Free energy of the hard-core lattice gas on the bilayer triangular lattice with two types of bond

The infinite bilayer triangular lattice has sites A and B in each cell (x,y). With a bare letter meaning cell 0, the bonds of type 1 are the translates of A–A(1,0), A–A(0,1), A–A(1,−1) and A–B; those of type 2 are the translates of B–B(1,0), B–B(0,1) and B–B(1,−1). Each site holds n = 0 or 1 particles. The Boltzmann weight has a factor (1 − nᵢnⱼ) for each bond of type 1, 4^(nᵢnⱼ) for each bond of type 2 and (1/4)^nᵢ for each site. Z sums these weights on a box of N sites with free boundaries. Bound p = lim (ln Z)/N, which is −βf per site.

Bounds are rounded outwards (lower ones down, upper ones up). Gaps and percentages come from the printed numbers, unless stated otherwise.

Give the states 0, 1 independent probabilities (1, 0) on A; (1/590, 589/590) on B, which breaks no exclusion. By Gibbs–Bogoliubov, p is at least any state's entropy plus its mean log weight, here 0.0063 + 1.4949 ln 4 + 0.4992 ln(1/4), so p ≥ 1.3866.

Order the sites by y, then x, then letter, and write the weight as a product of one factor W per site, which depends on that site and on a few earlier ones, its shield. Summing over the last site turns its W into a number R(shield), and so on backwards, so each site multiplies Z by between min R and max R. Moving a positive factor from some sites in one W to their translates in another leaves p unchanged, and can make R more even. Each site is numbered 0, and its shield 1, 2, … is the first k of its list, but always includes those before the semicolon, with which it interacts.
A: A(−1,0), A(1,−1), A(0,−1); B(−1,0), A(2,−1), B(1,−1), B(0,−1), B(2,−1), A(3,−1), A(−2,0), B(3,−1), B(−2,0), A(4,−1), A(−3,0)
B: A, B(−1,0), B(1,−1), B(0,−1); B(2,−1), A(−1,0), A(2,−1), B(3,−1), B(−2,0), A(1,−1), A(3,−1), A(−2,0), B(4,−1), B(−3,0)
States that break an exclusion within the shield cannot occur, and are left out.

With nothing moved, only the sites that interact with site 0 matter.
A: With the exclusion already obeyed on 1–3 and 2–3, W = (1 − n₀n₁)(1 − n₀n₂)(1 − n₀n₃) · (1/4)^n₀, so R(000) = 1 + 1/4 = 5/4, and otherwise R = 1.
B: W = (1 − n₀n₁) · 4^(−n₀ + n₀n₂ + n₀n₃ + n₀n₄), so R(0000) = 1 + 1/4 = 5/4, R(0001) = R(0010) = R(0100) = 2, R(0011) = R(0101) = R(0110) = 1 + 4 = 5, R(0111) = 1 + 16 = 17, and otherwise R = 1.
Hence 1 × 1 ≤ e^(2p) ≤ 5/4 × 17, and 0.000 ≤ p ≤ 1.529.

At k = 3, move factors from 1 of B to 0 of A; 2 of B to 0 of B; 4 of B to 0 of B and 2,4 of B to 0,3 of B.
A: With the exclusion already obeyed on 1–3 and 2–3, W = (1 − n₀n₁)(1 − n₀n₂)(1 − n₀n₃) · (1/4)^n₀ · (1/16)^n₀, so R(000) = 1 + 1/64 = 65/64, and otherwise R = 1.
B: W = (1 − n₀n₁) · 4^(n₀ + n₀n₂ + n₀n₄ − n₂ + n₂n₄ − n₄) · 16^n₁, so R(0000) = R(0010) = 1 + 4 = 5, R(0001) = R(0011) = R(0100) = R(0110) = 1/4 + 4 = 17/4, R(0101) = R(0111) = 1/4 + 16 = 65/4, R(1000) = R(1010) = 16, and otherwise R = 4.
Hence 1 × 4 ≤ e^(2p) ≤ 65/64 × 65/4, and 0.693 ≤ p ≤ 1.402.

At k = 6, move factors from 1 of B to 0 of A; 2 of B to 0 of B; 3 of B to 0 of B; 4 of B to 0 of B; 1,2 of B to 0,4 of A and 1,3 of B to 0,6 of A.
A: With the exclusion already obeyed on 1–3, 2–3, 1–4, 2–5 and 2–6, W = (1 − n₀n₁)(1 − n₀n₂)(1 − n₀n₃) · (1/4)^(n₀ + n₀n₄ + n₀n₆) · (1/16)^n₀, so R(000000) = R(000010) = 1 + 0.016 = 1.016, R(000001) = R(000011) = R(000100) = R(000110) = 1 + 0.004 = 1.004, R(000101) = R(000111) = 1 + 0.001 = 1.001, and otherwise R = 1.000.
B: With the exclusion already obeyed on 1–6 and 2–6, W = (1 − n₀n₁) · 4^(n₀ + n₀n₂ + n₀n₃ + n₀n₄ + n₁n₂ + n₁n₃ − n₂ − n₃) · 16^n₁ · 2^(n₀ − n₄). The 40 sums run from R(100100) = 8 to R(000100) = 1/2 + 16 = 33/2.
Hence, rounding outwards, 1.000 × 8 ≤ e^(2p) ≤ 1.016 × 33/2, and 1.039 ≤ p ≤ 1.410.

Next, arbitrary moved factors are optimized for each side separately, the lower one by a local search. The upper bound is then the Markov entropy decomposition, which replaces the entropy per site by that of a site given its shield. The upper bound's optimization stalled at k = 12 and 14. Gaps are relative to Δ ≈ 1.39, the midpoint of the best bounds.
k | shield states | p ≥ | p ≤ | gap/Δ | time
3 | 21 | 1.3867 | 1.3944 | 0.55% | 0.2 s
4 | 24 | 1.38678 | 1.38735 | 0.041% | 0.2 s
5 | 45 | 1.38678 | 1.38732 | 0.039% | 0.3 s
6 | 63 | 1.38678 | 1.38729 | 0.037% | 0.3 s
8 | 180 | 1.38678 | 1.38692 | 0.010% | 0.5 s
10 | 468 | 1.3869095 | 1.3869109 | 0.00010% | 1 s
12 | 992 | 1.3869095 | 1.3869109 | 0.00010% | 3 s
14 | 3,520 | 1.3869095 | 1.3869109 | 0.00010% | 45 s

Adding B(−1,0) for A at k = 4 divides the gap by 14, while adding A(2,−1) for A and B(2,−1) for B at k = 5 removes 5.3% of it. The Bethe approximation, 1.3869111, lies 1.4×10⁻⁵% of Δ above the best upper bound. At k = 10, the upper bound is 1.529 with nothing moved, 1.39064 with one-site factors and 1.3869109 with pairs, as with all factors. Leaving one site that doesn't interact with site 0 out of a k = 10 shield raises the unrounded upper bound by these shares of Δ: for A, B(−1,0) 0.027%, A(2,−1) under 0.001%, B(1,−1) 0.027%, B(0,−1) 0.026%, B(2,−1) under 0.001%, A(3,−1) under 0.001%, A(−2,0) under 0.001%; for B, B(2,−1) under 0.001%, A(−1,0) under 0.001%, A(2,−1) under 0.001%, B(3,−1) under 0.001%, B(−2,0) under 0.001%, A(1,−1) under 0.001%.

The local distribution that attains the k = 14 upper bound has, uncertified, ⟨nᵢnⱼ⟩ = 0.998 on type 2 and ⟨nᵢ⟩ = 0.499, against 0.997 and 0.499 in the product state. With the weight (1/4)^(nᵢ) changed to w^(nᵢ), w = 5/22 gives p ≤ 1.3406105 and w = 11/40 gives p ≤ 1.4358285. As p is convex in ln w, with slope ⟨nᵢ⟩, chords to p ≥ 1.3869095 prove 0.485 ≤ ⟨nᵢ⟩ ≤ 0.514, averaged over sites.